The second electron miniband of an InAs/InP superlattice with three layers in 15 nm

At zero in-plane momentum, an electron's envelope u(z) has H = −(d/dz) p (d/dz) + V, with p = (38.1/m) meV nm² for a relative mass m. These model layers repeat without end:

layer | material | d (nm) | V (meV) | m
1 | InP | 2.5 | 600 | 0.08
2 | InAs | 10 | 0 | 0.023
3 | InAs0.5P0.5 | 2.5 | 300 | 0.05

Enclose miniband 2 for all Bloch vectors, in meV.

All bounds are rounded outwards (lower ones down, upper ones up). Widths, gaps and percentages come from the printed bounds.

A free (Neumann) cut lets u jump, so it can only lower the levels. A hard (Dirichlet) one forces u = 0, and can only raise them. Neither leaves any dependence on the Bloch vector. Cutting all three interfaces leaves boxes with levels V + p(jπ/d)², from j = 0 if free and j = 1 if hard. Here p ≈ 476.3, 1657, 762.0 and pπ²/d² ≈ 752.1, 163.5, 1203. Rounded outwards, the free levels start 0, 163, 300 and the hard ones 164, 654, 1353.

Each level is certified by a count. A layer's solution with end values u and w gives ⟨H − E⟩ = a(u² + w²) − 2buw, where q = √(|E − V|/p), a = pq cot qd and b = pq/sin qd (hyperbolic if E < V). Adding these forms gives an exact Schur complement, a cyclic matrix in which neighbouring interfaces couple by −b (the last by +b if u is antiperiodic). So the levels below E number Σ ⌊qd/π⌋, over layers with E > V, plus that matrix's negative pivots (Wittrick–Williams).

By Floquet theory the bottom of miniband 2 is the second antiperiodic level. At E = 257.1, with p and q unrounded in the later columns:

layer | E − V | q | qd | a | b
1 | −342.9 | 0.8485 | 2.121 | 415.89 | 98.30
2 | 257.1 | 0.3940 | 3.940 | 636.35 | −911.50
3 | −42.9 | 0.2373 | 0.593 | 339.74 | 287.63

From the interface before layer 1, the diagonal is 755.63, 1052.24, 976.09 and the corner entry 287.63. These rounded entries have pivots 756, 1039, 0.33, of the same signs as the exact ones, so the count is 1 + 0 = 1 and the bottom is above 257.1.

The top of miniband 2 is the second periodic level. At E = 274:

layer | E − V | q | qd | a | b
1 | −326 | 0.8274 | 2.068 | 406.82 | 101.22
2 | 274 | 0.4067 | 4.067 | 507.25 | −843.32
3 | −26 | 0.1847 | 0.462 | 326.16 | 294.23

From the interface before layer 1, the diagonal is 732.98, 914.07, 833.41 and the corner entry −294.23. These rounded entries have pivots 733, 900, −0.52, of the same signs as the exact ones, so the count is 1 + 1 = 2 and the top is below 274.

Bisecting on the same count gives the levels for each choice of cut:

cut at | bottom ≥ | top ≤ | excess over the last row's width | time
every interface | 163 | 654 | 2821% | –
middle of layer 1 only | 254.7 | 277.7 | 37% | 51 ms on average
middle of layer 2 only | 65 | 289 | 1233% | –
middle of layer 3 only | 241.8 | 310.0 | 306% | –
no cut | 257.13 | 273.94 | – | 34 ms

The free cut in layer 1 loses about 2.4 at the bottom. Adding γu² just after it and subtracting γu² just before it changes nothing in the uncut crystal, but makes the bound 256.48 at γ = 75, 257.13 at γ = 150 and 251.71 at γ = 300 meV nm. These γ are chosen from the uncut crystal's edge state, as about half, once and twice its p(du/dz)/u ≈ 151 there.

With no cut, the bottom is also at most 257.14 and the top at least 273.93, so the width lies in [16.79, 16.81]. Miniband 1 ends in [63.41, 63.42], so the gap below lies in [193.71, 193.73]. Miniband 3 starts in [526.63, 526.64], so the gap above lies in [252.69, 252.71].